Boundary terms in a cluster bound for the Hubbard model with exchange on a chain with triangles and four sites per cell at n = 1

Spin-½ electrons move on an infinite one-dimensional lattice with sites A, B, C and D in each cell. Each cell's bonds, with the far end's cell offset in brackets, are of four types:
  α: A–B
  β: A–C, C–A(1)
  γ: C–D
  δ: A–A(1)
Coordination numbers are 5 for A, 1 for B and D, and 3 for C.

  H = Σ_bonds [−t T_ij + J S_i·S_j] + Σ_sites U d_i,

with T_ij = Σ_σ (c†_iσ c_jσ + h.c.), n_i = n_i↑ + n_i↓, d_i = n_i↑ n_i↓ and S_i the spin at i. Here t = 1, J = −0.4 and U = 1. There is n = 1 electron per site, and e is the ground-state energy per site.

Take the cluster A0 C0 D0 A1 B1 C1, with sites numbered 1 to 6 in that order. Sites are named by position, so B1 is site B of cell 1. Which equalities between the means of equivalent operators raise its lower bound on e most, once the weights of H's own terms are optimized?

Bounds are rounded outwards (lower ones down, upper ones up). Gaps and percentages come from the printed numbers.

Averaging a ground state over the lattice's symmetries keeps its energy and gives equivalent terms equal means. So if a cluster operator h has the same total coefficient, for each type of term, as one cell of H − μ Σ n_i, then 4e − 4μ = ⟨h⟩, which is at least the lowest level λ of h over all sectors of particle number and Sᶻ. Each bound has its own best μ, and a cluster's means refer to a mixture of the lowest states of h with the right density. The cluster has the bonds α 45, β 12 24 46, γ 23, δ 14. Equal weights give
  h = −(T_14 + T_23 + T_45) − (2/3)(T_12 + T_24 + T_46) + 0.5(d_1 + d_2 + d_4 + d_6) + (d_3 + d_5) − 0.4(S_1·S_4 + S_2·S_3 + S_4·S_5) − (4/15)(S_1·S_2 + S_2·S_4 + S_4·S_6) − μ[0.5(n_1 + n_2 + n_4 + n_6) + (n_3 + n_5)],
and e ≥ −1.13519 at μ ≈ 0.34. The largest sector has 400 states. Some of the means that should agree are (uncertified)
  d_1 0.149, d_4 0.232;
  d_2 0.230, d_6 0.122;
  T_12 0.870, T_24 0.497, T_46 0.894;
  S_1·S_2 −0.074, S_2·S_4 −0.020, S_4·S_6 −0.077;
  n_1 0.892, n_4 0.971;
  n_2 0.986, n_6 1.042.
The optimized weights, at μ = 0.42, round to
  h = −T_45 − 0.57 T_12 − 0.97 T_24 − 0.46 T_46 − T_23 − T_14 − 0.4 S_4·S_5 − 0.25 S_1·S_2 − 0.43 S_2·S_4 − 0.12 S_4·S_6 − 0.4 S_2·S_3 − 0.4 S_1·S_4 − 0.03 d_1 + 1.03 d_4 + d_5 + 1.01 d_2 − 0.01 d_6 + d_3 − 0.05 n_1 − 0.37 n_4 − 0.42 n_5 − 0.42 n_2 − 0.42 n_3.
With 0, 1, 2, … electrons the lowest levels are about 0.00, −2.43, −4.50, −5.42, −6.02, −6.074, −6.080, −6.085, −5.92, −4.87, −3.55, −1.66, 0.64. The proved minimum gives e ≥ [−6.08481 + 0.42 × 4]/4 ≥ −1.10121. A separate certificate, not shown, has less rounded coefficients, and its own minimum over all particle numbers gives −1.09970.

Upper bounds come from trial states. Uncorrelated sites, filled at random so as to minimize just the on-site terms, have energy 0. A Hartree–Fock state with no appreciable local spins and about equal densities on equivalent sites gives e ≤ −0.98907. Matrix-product states of bond dimension 16, 40 and 100 give e ≤ −0.98469, −1.00161 and −1.00226. A gap is the distance from a lower bound to −1.00226, relative to the energy 1.00226 gained over the uncorrelated sites.

If operators F and G are equivalent in the lattice, a multiple of F − G may be added to h, and the best one forces ⟨F⟩ = ⟨G⟩. We write P_ij = c†_i↑ c†_i↓ c_j↓ c_j↑ + h.c., X_ij = Σ_σ (c†_iσ c_jσ + h.c.) n_i,−σ, S_ij = ½ c†_i σ c_j + h.c. (σ being the Pauli matrices) and R_kij = c†_k↑ c†_k↓ (c_i↓ c_j↑ + c_j↓ c_i↑) + h.c. For the five types of operator whose means disagree most, among simple ones on up to three orbitals, imposing just the most violated relation gives
  T_56 − T_25, with mean 0.332: e ≥ −1.09694;
  n_4 T_56 − n_4 T_25, with mean 0.316: e ≥ −1.09699;
  n_2 T_56 − n_6 T_25, with mean 0.296: e ≥ −1.09738;
  X_56 − X_52, with mean 0.290: e ≥ −1.09555;
  n_1 T_34 − n_4 T_13, with mean 0.205: e ≥ −1.09787.
Each step below makes such trials and keeps the best, reoptimizing all coefficients. An arrow is a translation, and ~ another symmetry.
step | F | G | their sites | ⟨F⟩, ⟨G⟩ before | both after | lower bound | its rise as a share of the starting gap
1 | X_56 | X_52 | B1 C1 ~ B1 C0 | 0.231, −0.059 | −0.003 | −1.09555 | 4.3%
2 | T_34 | T_13 | D0 A1 ~ A0 D0 | −0.270, −0.387 | −0.310 | −1.09448 | 1.1%
3 | S_2·S_5 | S_5·S_6 | C0 B1 ~ B1 C1 | 0.007, −0.092 | 0.005 | −1.09391 | 0.6%
4 | T_25 | T_56 | C0 B1 ~ B1 C1 | −0.043, −0.122 | −0.053 | −1.09330 | 0.6%
5 | R_425 | R_456 | A1 C0 B1 ~ A1 B1 C1 | 0.198, 0.175 | 0.187 | −1.09295 | 0.4%
6 | S_1·S_24 | S_4·S_12 | A0 C0 A1 ~ A1 A0 C0 | −0.158, −0.180 | −0.171 | −1.09219 | 0.8%
7 | n_4 T_56 | n_4 T_25 | A1 B1 C1 ~ A1 C0 B1 | −0.224, −0.244 | −0.235 | −1.09202 | 0.2%
8 | S_1·S_34 | S_4·S_13 | A0 D0 A1 ~ A1 A0 D0 | 0.087, 0.071 | 0.078 | −1.09167 | 0.4%
9 | n_4 T_12 | n_1 T_24 | A1 A0 C0 ~ A0 C0 A1 | 0.422, 0.403 | 0.416 | −1.09144 | 0.2%
10 | X_21 | X_64 | C0 A0 → C1 A1 | 0.356, 0.332 | 0.350 | −1.09130 | 0.1%
11 | S_2·S_56 | S_6·S_25 | C0 B1 C1 ~ C1 C0 B1 | 0.004, −0.010 | −0.001 | −1.09118 | 0.1%
12 | S_4·S_25 | S_4·S_56 | A1 C0 B1 ~ A1 B1 C1 | −0.147, −0.156 | −0.151 | −1.09107 | 0.1%
13 | R_124 | R_412 | A0 C0 A1 ~ A1 A0 C0 | 0.221, 0.211 | 0.215 | −1.09095 | 0.1%
14 | X_65 | X_25 | C1 B1 ~ C0 B1 | 0.043, −0.006 | −0.004 | −1.09085 | 0.1%
15 | P_56 | P_25 | B1 C1 ~ C0 B1 | 0.005, −0.006 | −0.003 | −1.09071 | 0.1%

At step 6 the largest mismatch, 0.029 between X_13 and X_43, would have gained 0.00038, against 0.00076 for the one kept.

Optimizing the weights of H's terms imposes 8 relations and gives −1.09970. Whole families, with Y_ij = Σ_σ (c†_iσ c_jσ + h.c.)(n_i,−σ − n_j,−σ)², add to that:
family | more relations | lower bound | share of that gap closed
+ X_ij | 10 | −1.09390 | 6.0%
+ d_k T_ij | 10 | −1.09490 | 4.9%
+ n_k T_ij | 10 | −1.09604 | 3.8%
+ S_k·S_ij | 10 | −1.09620 | 3.6%
+ T_ij | 2 | −1.09621 | 3.6%
+ R_kij | 10 | −1.09626 | 3.5%
+ Y_ij | 4 | −1.09687 | 2.9%
+ n_k S_i·S_j | 10 | −1.09783 | 1.9%
+ d_k S_i·S_j | 10 | −1.09791 | 1.8%
+ n_i n_j | 4 | −1.09880 | 0.9%
+ n_i d_j | 10 | −1.09881 | 0.9%
+ n_k n_i n_j | 2 | −1.09899 | 0.7%
+ P_ij | 4 | −1.09926 | 0.5%
+ d_i d_j | 4 | −1.09928 | 0.4%
+ the families on up to two orbitals together | 40 | −1.09219 | 7.7%
+ the families on up to three orbitals together | 102 | −1.08944 | 11%
The first eight families' largest mismatches at the optimized weights are X_56 0.231 against X_52 −0.059; d_5 T_24 0.123 against d_5 T_46 0.047; n_4 T_56 −0.033 against n_4 T_25 −0.349; S_5·S_24 0.044 against S_5·S_46 −0.056; T_56 0.170 against T_25 −0.162; R_546 0.056 against R_524 −0.039; Y_56 0.082 against Y_25 −0.087; n_4 S_5·S_6 0.013 against n_4 S_2·S_5 −0.012.
The family S_i·S_j, with two relations, gains next to nothing alone and has no row. The last row took 11 s from a warm start, and the 15 chosen relations reach 88% of its gain over their starting point.

The gap 0.08718 of the best bound splits among the terms of H by the difference of their uncertified means:
term | coefficient per site | mean in the bound | in the best trial state | part of the gap
d_i on A | 0.25 | 0.193 | 0.208 | 0.004
d_i on B | 0.25 | 0.145 | 0.226 | 0.020
d_i on C | 0.25 | 0.206 | 0.213 | 0.002
d_i on D | 0.25 | 0.286 | 0.225 | −0.015
T_ij on α bonds | −0.25 | 1.108 | 1.397 | −0.072
S_i·S_j on α bonds | −0.1 | −0.134 | −0.216 | 0.008
T_ij on β bonds | −0.5 | 0.696 | 0.732 | −0.018
S_i·S_j on β bonds | −0.2 | −0.045 | −0.050 | 0.001
T_ij on γ bonds | −0.25 | 1.702 | 1.650 | 0.013
S_i·S_j on γ bonds | −0.1 | −0.319 | −0.304 | −0.002
T_ij on δ bonds | −0.25 | 1.263 | 0.631 | 0.158
S_i·S_j on δ bonds | −0.1 | −0.151 | −0.036 | −0.012

Result: −1.08944 ≤ e ≤ −1.00226, a gap of 8.7%. The lower bound comes from adding the families on up to three orbitals together, by a separate certificate that is not shown. The best mean-field energy found, −0.98907, is too high by 0.01319 to 0.10037.